He₂³⁺ at a bond length of 8, lowest πg state: bounding the mean of (2z² − x² − y²)/2 from both sides by a moment bootstrap

An electron moves around two fixed nuclei on the z axis: A, of charge 2, at z = −4, and B, of charge 2, at z = 4. Its distances are a from A and b from B. E is the lowest level with angular momentum 1 about the z axis that is odd in z. In atomic units, without the constant Coulomb energy between A and B,
  H = −∇²/2 + V, with V = −2/a − 2/b.
Take it as known from a trial state that E ≤ −0.74202. The trial state's other means are not bounds, however. The task is to bound the mean of (2z² − x² − y²)/2 in the exact state, without a basis set.

Use the prolate spheroidal coordinates λ = (a + b)/8 and μ = (a − b)/8, and let p = λ² − μ², so that λ ≥ 1, −1 ≤ μ ≤ 1 and V = −λ/p. The lowest state is unique and has no nodes beyond those that its symmetry forces, so it is χ times a function of λ and μ that is even in μ, where χ = (x + iy)z. As ∇²χ = 0, ∇²(χf) = χΔf, where Δf = ∇²f + 2∇χ·∇f/χ. Then
  |∇λ|² = (λ² − 1)/(16p), |∇μ|² = (1 − μ²)/(16p), ∇λ·∇μ = 0, Δλ = 3λ/(8p) − 1/(8λp), Δμ = 1/(8μp) − 3μ/(8p).
The quantity to bound is the mean of O = 8 − 8λ² − 8μ² + 24λ²μ². In the trial state, which comes from a large variational calculation, this mean is about 13.5 (computed).

Let ψ be the lowest state, ⟨X⟩ the mean of X with weight |ψ|², and g = ∇ ln(ψ/χ). For any function f, ⟨f(H − E)⟩ = 0, which after integrating by parts reads
  ⟨f|g|²/2 + f(V − E) − Δf/4⟩ = 0.
For any vector field Y, integrating by parts gives
  ⟨Y·g + div Y/2⟩ = 0,
where div includes the weight |χ|², so that div(h∇v) = ∇h·∇v + hΔv. Here Y and ∇f must stay bounded near the charges, have no jumps, and grow at most like a power, so that no boundary term is left. The bootstrap keeps a few of these identities, forgets that they come from a wave function, and allows any probability distribution of the configuration and of g that satisfies them. The bound is the most extreme mean of any allowed distribution. An identity that this distribution already satisfies can't improve it alone. One that it violates may not either, if other distributions tie with it. To prove a bound, add the identities with multipliers, so that f and Y become sums. Completing the square in g gives
  ⟨f(V − E) − Δf/4 + div Y/2 − |Y|²/(2f)⟩ ≤ 0, provided that f ≥ 0.
As f ≥ 0, this stays true with E raised to −0.74202. Call the function in these brackets U. Then if O + U ≥ C everywhere, ⟨O⟩ ≥ C, and if O − U ≤ C everywhere, ⟨O⟩ ≤ C. “Proved” means that this was verified rigorously for all configurations by Bernstein subdivision. Proved bounds are rounded outwards. Limits are for ε → 0⁺, and a vanishing probability can still add to a mean that is large there. The distributions are rounded, so they meet even the kept identities only to within about 3% of their terms.

Each round scans a list of 26 simple identities for single additions, taking each f with its matching Y. It also looks for groups, by adding all the identities up to some degree and, if they gain, dropping the least useful in turn. It sets aside additions that gain too little, are numerically doubtful, or would bring more than 6 new identities or 14 in all. Of the rest it keeps the one with the largest estimate of ln(old gap/new gap)/(n + 1), even if another has a better bound. Here n is the number of identities added, and the gap is to the trial state's mean of O. Any other additions shown are picked afterwards, and only if their bounds are worse and don't nearly tie. The tests on the distributions also come afterwards, and play no part in the choice.

First the lower bound. Start with (1) and (2):
  (1) f = 1: ⟨|g|²⟩/2 − ⟨λ/p⟩ − E = 0.
  (2) Y = ∇λ: ⟨∇λ·g⟩ + 3⟨λ/p⟩/16 − ⟨1/(λp)⟩/16 = 0.
No bound is found with these alone, so the search first adds (3) and (4):
  (3) f = λ³: ⟨λ³|g|²⟩/2 + 3⟨λ/p⟩/16 − 3⟨λ³/p⟩/8 − ⟨λ⁴/p⟩ − E⟨λ³⟩ = 0.
  (4) Y = λ³∇λ: ⟨λ³∇λ·g⟩ + 9⟨λ⁴/p⟩/32 − 5⟨λ²/p⟩/32 = 0.
With f = 20λ³ − 19 and Y = (90λ³ − 30)∇λ, ⟨O⟩ ≥ −2.4 is proved.

Round 1. Some of the candidate identities:
  (5) Y = λμ∇μ: ⟨λμ∇μ·g⟩ + 3⟨λ/p⟩/32 − 7⟨λμ²/p⟩/32 = 0.
  (6) Y = μ∇μ: ⟨μ∇μ·g⟩ + 3⟨1/p⟩/32 − 7⟨μ²/p⟩/32 = 0.
  (7) f = λ²: ⟨λ²|g|²⟩/2 + 3⟨1/p⟩/32 − 7⟨λ²/p⟩/32 − ⟨λ³/p⟩ − E⟨λ²⟩ = 0.
  (8) Y = λ²∇λ: ⟨λ²∇λ·g⟩ + ⟨λ³/p⟩/4 − ⟨λ/p⟩/8 = 0.
  (9) f = λ: ⟨λ|g|²⟩/2 + ⟨1/(λp)⟩/32 − 3⟨λ/p⟩/32 − ⟨λ²/p⟩ − E⟨λ⟩ = 0.
  (10) Y = λ∇λ: ⟨λ∇λ·g⟩ + 7⟨λ²/p⟩/32 − 3⟨1/p⟩/32 = 0.
Adding identities to those kept so far would give (computed):
  (5): ⟨O⟩ ≥ 6.8
  (6): ⟨O⟩ ≥ 8.3
  (7) and (8): ⟨O⟩ ≥ −1.3
  (9) and (10): ⟨O⟩ ≥ −1.3
Keep (6). With f = 127 + 33λ³ and Y = (740 + 160λ³)∇λ − 500μ∇μ, ⟨O⟩ ≥ 8.1 is proved.
The allowed distribution with the smallest ⟨O⟩ is about this one (computed), which no wave function has:
  probability 0.81 at λ = 1.202, μ = 0.8 (1.6 from B), with g = −5.52∇λ + 2.17∇μ
  probability 0.19 at λ = 1.65, μ = 0 (in the midplane), with g = −5.3∇λ
  probability 0.11ε³ at λ = 1/ε + 1, μ = 0 (far away, in the midplane), with g = −4.85∇λ

Round 2. Some of the candidate identities, tested on this distribution with E = −0.74202:
  (11) Y = μ²∇λ: ⟨μ²∇λ·g⟩ + 3⟨λμ²/p⟩/16 − ⟨μ²/(λp)⟩/16 = 0.
    Here the left side is −0.099 + 0.145 − 0.033 ≈ 0.013.
  (10) as above.
    Here the left side is −0.251 + 0.360 − 0.101 ≈ 0.008.
  (12) Y = λ²μ²∇λ: ⟨λ²μ²∇λ·g⟩ + ⟨λ³μ²/p⟩/4 − ⟨λμ²/p⟩/8 = 0.
    Here the left side is −0.143 + 0.280 − 0.097 ≈ 0.040.
  (9) as above.
    Here the left side is 0.75 + 0.03 − 0.12 − 1.64 + 0.96 ≈ −0.02.
Adding identities to those kept so far would give (computed):
  (11): ⟨O⟩ ≥ 9.6
  (10): ⟨O⟩ ≥ 8.7
  (12): ⟨O⟩ ≥ 10.1
  (9) and (10): ⟨O⟩ ≥ 9.0
Keep (12). With f = 195.6 + 17.2λ³ and Y = (1038 + 60λ³ + 80λ²μ²)∇λ − 600μ∇μ, ⟨O⟩ ≥ 10 is proved.
The allowed distribution with the smallest ⟨O⟩ is about this one (computed), which no wave function has:
  probability 0.48 at λ = 1.298, μ = 0.78 (2.1 from B), with g = −5.37∇λ + 2.01∇μ
  probability 0.22 at λ = 1.56, μ = 0 (in the midplane), with g = −4.85∇λ
  probability 0.18 at λ = 1, μ = 0.75 (between A and B, 1.0 from B), with g = −5.37∇λ + 2.11∇μ
  probability 0.12 at λ = 1.47, μ = 1 (on the axis, 1.9 from B), with g = −5.6∇λ + 2.4∇μ

Round 3. Some of the candidate identities, tested on this distribution with E = −0.74202:
  (9) as above.
    Here the left side is 0.73 + 0.03 − 0.12 − 1.61 + 0.98 ≈ 0.01.
  (10) as above.
    Here the left side is −0.256 + 0.351 − 0.099 ≈ −0.004.
  (13) Y = λμ⁴∇λ: ⟨λμ⁴∇λ·g⟩ + 7⟨λ²μ⁴/p⟩/32 − 3⟨μ⁴/p⟩/32 = 0.
    Here the left side is −0.111 + 0.138 − 0.037 ≈ −0.010.
Adding identities to those kept so far would give (computed):
  (9) and (10): ⟨O⟩ ≥ 10.6
  (10): ⟨O⟩ ≥ 10.6
  (13): ⟨O⟩ ≥ 10.7
Keep (13). With f = 121.9 + 27λ³ and Y = (665 + 120λ³ + 130λ²μ² − 100λμ⁴)∇λ − 430μ∇μ, ⟨O⟩ ≥ 10.6 is proved.
The allowed distribution with the smallest ⟨O⟩ is left out, because once rounded it would make an addition that gains look useless.

Round 4. Some of the candidate identities:
  (14) f = μ²: ⟨μ²|g|²⟩/2 − 3⟨1/p⟩/32 + 7⟨μ²/p⟩/32 − ⟨λμ²/p⟩ − E⟨μ²⟩ = 0.
Adding identities to those kept so far would give (computed):
  (10): ⟨O⟩ ≥ 11.05
  (8), (10), (11) and (14): ⟨O⟩ ≥ 12.08
  (9) and (10): ⟨O⟩ ≥ 11.33
  (5): ⟨O⟩ ≥ 10.82
Keep (8), (10), (11) and (14). Leaving one of them out would give, for example (computed):
  (8), (10) and (14) alone: ⟨O⟩ ≥ 11.36
  (10), (11) and (14) alone: ⟨O⟩ ≥ 11.69
With f = 262.4 + 36μ² + 7.3λ³ and Y = (1630 − 600λ + 300λ² + 340μ² − 30λ³ + 130λ²μ² − 120λμ⁴)∇λ − 780μ∇μ, ⟨O⟩ ≥ 12.03 is proved.

Now the upper bound. Start with (1) and (2).
No bound is found with these alone, so the search first adds (3) and (4).
With f = 17λ³ − 16 and Y = (50λ³ − 10)∇λ, ⟨O⟩ ≤ 48 is proved.

Round 1. Some of the candidate identities:
  (15) Y = λ²μ∇μ: ⟨λ²μ∇μ·g⟩ + 3⟨λ²/p⟩/32 − 7⟨λ²μ²/p⟩/32 = 0.
Adding identities to those kept so far would give (computed):
  (15): ⟨O⟩ ≤ 19
  (11) and (14): no gain (meaning under about 1% of what is left to gain)
  (6): ⟨O⟩ ≤ 24
  (11): no gain
  (8): ⟨O⟩ ≤ 46
Keep (15). With f = 51 + 18λ³ and Y = (300 + 70λ³)∇λ − 240λ²μ∇μ, ⟨O⟩ ≤ 19.8 is proved.
The allowed distribution with the largest ⟨O⟩ is about this one (computed), which no wave function has:
  probability 0.878 at λ = 1.309, μ = 0.81 (2.0 from B), with g = −5∇λ + 3.65∇μ
  probability 0.063 at λ = 1, μ = 0.86 (between A and B, 0.56 from B), with g = −5.36∇λ + 2.99∇μ
  probability 0.059 at λ = 2.2, μ = 1 (on the axis, 4.8 from B), with g = −4.31∇λ + 4.79∇μ

Round 2. Some of the candidate identities, tested on this distribution with E = −0.74202:
  (12) as above.
    Here the left side is −0.285 + 0.391 − 0.116 ≈ −0.010.
  (14) as above.
    Here the left side is 0.429 − 0.102 + 0.162 − 0.926 + 0.506 ≈ 0.069.
  (11) as above.
    Here the left side is −0.137 + 0.174 − 0.038 ≈ −0.001.
  (10) as above.
    Here the left side is −0.277 + 0.380 − 0.102 ≈ 0.001.
  (9) as above.
    Here the left side is 0.85 + 0.03 − 0.13 − 1.74 + 1.00 ≈ 0.01.
  (16) f = λ²μ²: ⟨λ²μ²|g|²⟩/2 − 3⟨λ²/p⟩/32 + 3⟨μ²/p⟩/32 − ⟨λ³μ²/p⟩ − E⟨λ²μ²⟩ = 0.
    Here the left side is 0.83 − 0.16 + 0.07 − 1.56 + 0.98 ≈ 0.16.
Adding identities to those kept so far would give (computed):
  (11) and (14): ⟨O⟩ ≤ 17.1
  (10): no gain
  (9) and (10): ⟨O⟩ ≤ 19.2
  (12) and (16): ⟨O⟩ ≤ 15.9
  (11): no gain
Keep (12) and (16). Leaving one of them out would give, for example (computed):
  (12) alone: ⟨O⟩ ≤ 19.2
  (16) alone: ⟨O⟩ ≤ 18.1
With f = 11.8 + 12.32λ³ + 41λ²μ² and Y = (140 + 60λ³ + 150λ²μ²)∇λ − 190λ²μ∇μ, ⟨O⟩ ≤ 16 is proved.
The allowed distribution with the largest ⟨O⟩ is left out, because once rounded it would make an addition that gains look useless.

Round 3. Some of the candidate identities:
  (17) Y = μ³∇μ: ⟨μ³∇μ·g⟩ + 5⟨μ²/p⟩/32 − 9⟨μ⁴/p⟩/32 = 0.
Adding identities to those kept so far would give (computed):
  (10): ⟨O⟩ ≤ 15.80
  (6): ⟨O⟩ ≤ 15.00
  (17): ⟨O⟩ ≤ 15.08
  (7) and (8): ⟨O⟩ ≤ 15.29
Keep (6). With f = 85.9 + 55λ²μ² and Y = (512 + 200λ²μ²)∇λ + (−300μ − 120λ²μ)∇μ, ⟨O⟩ ≤ 15.05 is proved.
The allowed distribution with the largest ⟨O⟩ is about this one (computed), which no wave function has:
  probability 0.728 at λ = 1.327, μ = 0.67 (2.6 from B), with g = −5.18∇λ + 2.65∇μ
  probability 0.19 at λ = 1.55, μ = 1 (on the axis, 2.2 from B), with g = −4.55∇λ + 2.7∇μ
  probability 0.082 at λ = 1, μ = 0.88 (between A and B, 0.48 from B), with g = −5.19∇λ + 2.88∇μ
  probability 0.074ε³ at λ = 1/ε + 1, μ = 1 (far away, on the axis, on the side of B), with g = −3.64∇λ + 2.18∇μ

Round 4. Some of the candidate identities, tested on this distribution with E = −0.74202:
  (9) as above.
    Here the left side is 0.77 + 0.03 − 0.12 − 1.67 + 1.00 ≈ 0.01.
  (10) as above.
    Here the left side is −0.265 + 0.364 − 0.099 ≈ 0.000.
  (11) as above.
    Here the left side is −0.115 + 0.154 − 0.035 ≈ 0.004.
  (8) as above.
    Here the left side is −0.371 + 0.541 − 0.164 ≈ 0.006.
  (7) as above.
    Here the left side is 1.06 + 0.10 − 0.36 − 2.16 + 1.35 ≈ −0.01.
  (5) as above.
    Here the left side is 0.058 + 0.123 − 0.180 ≈ 0.001.
Adding identities to those kept so far would give (computed):
  (9) and (10): ⟨O⟩ ≤ 14.71
  (8): ⟨O⟩ ≤ 14.93
  (7), (9) and (11): ⟨O⟩ ≤ 14.32
  (10): no gain
  (5): ⟨O⟩ ≤ 14.68
Keep (7), (9) and (11). Leaving one of them out would give, for example (computed):
  (9) and (11) alone: ⟨O⟩ ≤ 14.75
  (7) and (9) alone: ⟨O⟩ ≤ 14.69
With f = 73.7 + 43λ − 30λ² + 10.46λ³ + 60λ²μ² and Y = (463 + 160μ² + 33λ³ + 200λ²μ²)∇λ + (−180μ − 230λ²μ)∇μ, ⟨O⟩ ≤ 14.35 is proved.

Together, 12.03 ≤ ⟨O⟩ ≤ 14.35.